A correlation in the four-colouring problem on the ruby lattice

The infinite ruby lattice has sites A to F in each cell (x,y). The bonds are A–B, A–C, A–D(−1,0), A–E(0,−1), B–C, B–D, B–F(0,−1), C–E, C–F(−1,0), D–E, D–F, E–F and their translates, where a bare letter means cell 0. Each site has one of the colours a, b, c, d, and δᵢⱼ is 1 for equal colours and 0 otherwise. The Boltzmann weight has a factor (1 − δᵢⱼ) for each bond. Bound ⟨δᵢⱼ⟩ on sites B and E(0,−1), averaged over the lattice's symmetries, in any periodic Gibbs state.

Bounds are rounded outwards (lower ones down, upper ones up), and the gaps between them come from the printed numbers.

Averaging over lattice symmetries and permuting the colours keeps a state Gibbs. In a Gibbs state any finite set of free sites has Boltzmann probabilities given its boundary (the Dobrushin–Lanford–Ruelle equations), but the boundary's distribution is unknown. So any quantity's average lies between its least and greatest conditional mean, and terms that average to zero by symmetry may be added to it first. The tables give these conditional means, with one boundary state for each distinct row of means, and in each ⟨X⟩ is the wanted average. Boundary states that break an exclusion, or leave the free sites no allowed state, cannot occur and are left out.

Let site 0 = A be free, with the boundary 1 = B, 2 = C, 3 = D(−1,0), 4 = E(0,−1). Take X = (δ₁₄ + δ₂₃)/2.
boundary | odds a:b:c:d | X
abaa | 0:0:1:1 | 1/2
abab | 0:0:1:1 | 0
abba | 0:0:1:1 | 1
X is least at abab, so ⟨X⟩ ≥ 0. X is greatest at abba, so ⟨X⟩ ≤ 1.

Let sites 0 = A and 1 = B be free, with the boundary 2 = C, 3 = D(−1,0), 4 = E(0,−1), 5 = D, 6 = F(0,−1). Take X = (δ₀₆ + δ₁₄)/2 and Y = (δ₂₃ + δ₂₅)/2. By symmetry ⟨X⟩ = ⟨Y⟩.
boundary | odds ab:ac:ad:ba:bc:bd:ca:cb:cd:da:db:dc | X | Y | X − (X − Y) | X − (1/4)(X − Y)
aaaab | 0:0:0:0:1:1:0:0:1:0:0:1 | 1/4 | 1 | 1.000 | 0.438
aaabb | 0:0:0:0:1:1:0:0:1:0:0:1 | 1/4 | 1/2 | 0.500 | 0.313
aabac | 0:0:0:0:0:0:0:1:1:0:1:0 | 2/3 | 1 | 1.000 | 3/4
aabba | 0:0:0:0:0:0:0:0:1:0:0:1 | 0 | 1/2 | 0.500 | 0.125
aabbc | 0:0:0:0:0:0:0:0:1:0:0:0 | 1/2 | 1/2 | 0.500 | 0.500
aabca | 0:0:0:0:0:0:0:1:1:0:1:0 | 1/3 | 1/2 | 0.500 | 0.375
aabcc | 0:0:0:0:0:0:0:1:1:0:1:0 | 2/3 | 1/2 | 0.500 | 0.625
aabcd | 0:0:0:0:0:0:0:1:0:0:1:0 | 3/4 | 1/2 | 0.500 | 0.688
ababb | 0:0:0:0:0:0:0:0:1:0:0:1 | 0 | 0 | 0 | 0
ababc | 0:0:0:0:0:0:0:0:1:0:0:0 | 1/2 | 0 | 0 | 0.375
abacc | 0:0:0:0:0:0:0:1:1:0:1:0 | 1/3 | 0 | 0 | 0.250
abacd | 0:0:0:0:0:0:0:1:0:0:1:0 | 1/4 | 0 | 0 | 0.188
abbcc | 0:0:0:0:0:0:0:1:1:0:1:0 | 2/3 | 0 | 0 | 0.500
abbcd | 0:0:0:0:0:0:0:1:0:0:1:0 | 3/4 | 0 | 0 | 0.563
abcbd | 0:0:0:0:0:0:0:0:0:0:0:1 | 1 | 0 | 0 | 3/4
X − (X − Y) is least at ababb, ababc and five other rows, so ⟨X⟩ ≥ 0. X − (1/4)(X − Y) is greatest at aabac and abcbd, so ⟨X⟩ ≤ 3/4.

Using every such identity gives a linear program for the boundary states' probabilities. Each row below adds one set of free sites, which replaces any that it contains. Gaps are relative to |⟨δᵢⱼ⟩ − 1/4|, the distance from random states, which is 0.178 at the Monte Carlo estimate ⟨δᵢⱼ⟩ ≈ 0.428.
region added | unknowns | ⟨δᵢⱼ⟩ ≥ | ⟨δᵢⱼ⟩ ≤ | gap | time
each single site | 6 | 0.000 | 1.000 | 562% | 0.01 s
A, B | 19 | 0.000 | 0.750 | 421% | 0.02 s
D(−1,0), A | 59 | 0.000 | 0.750 | 421% | 0.04 s
E(0,−1), A, B | 134 | 0.000 | 0.750 | 421% | 0.1 s
A, B, C | 153 | 0.249 | 0.750 | 281% | 0.1 s
E(0,−1), F(0,−1), A, B | 86 | 0.316 | 0.750 | 244% | 0.07 s
D(−1,0), F(−1,0), A, B, C | 212 | 0.356 | 0.490 | 75% | 0.7 s

In row 6, the range is [0.000, 1.000] from one region and its own symmetries alone, the same with identities between single sites and [0.285, 0.750] with those between pairs.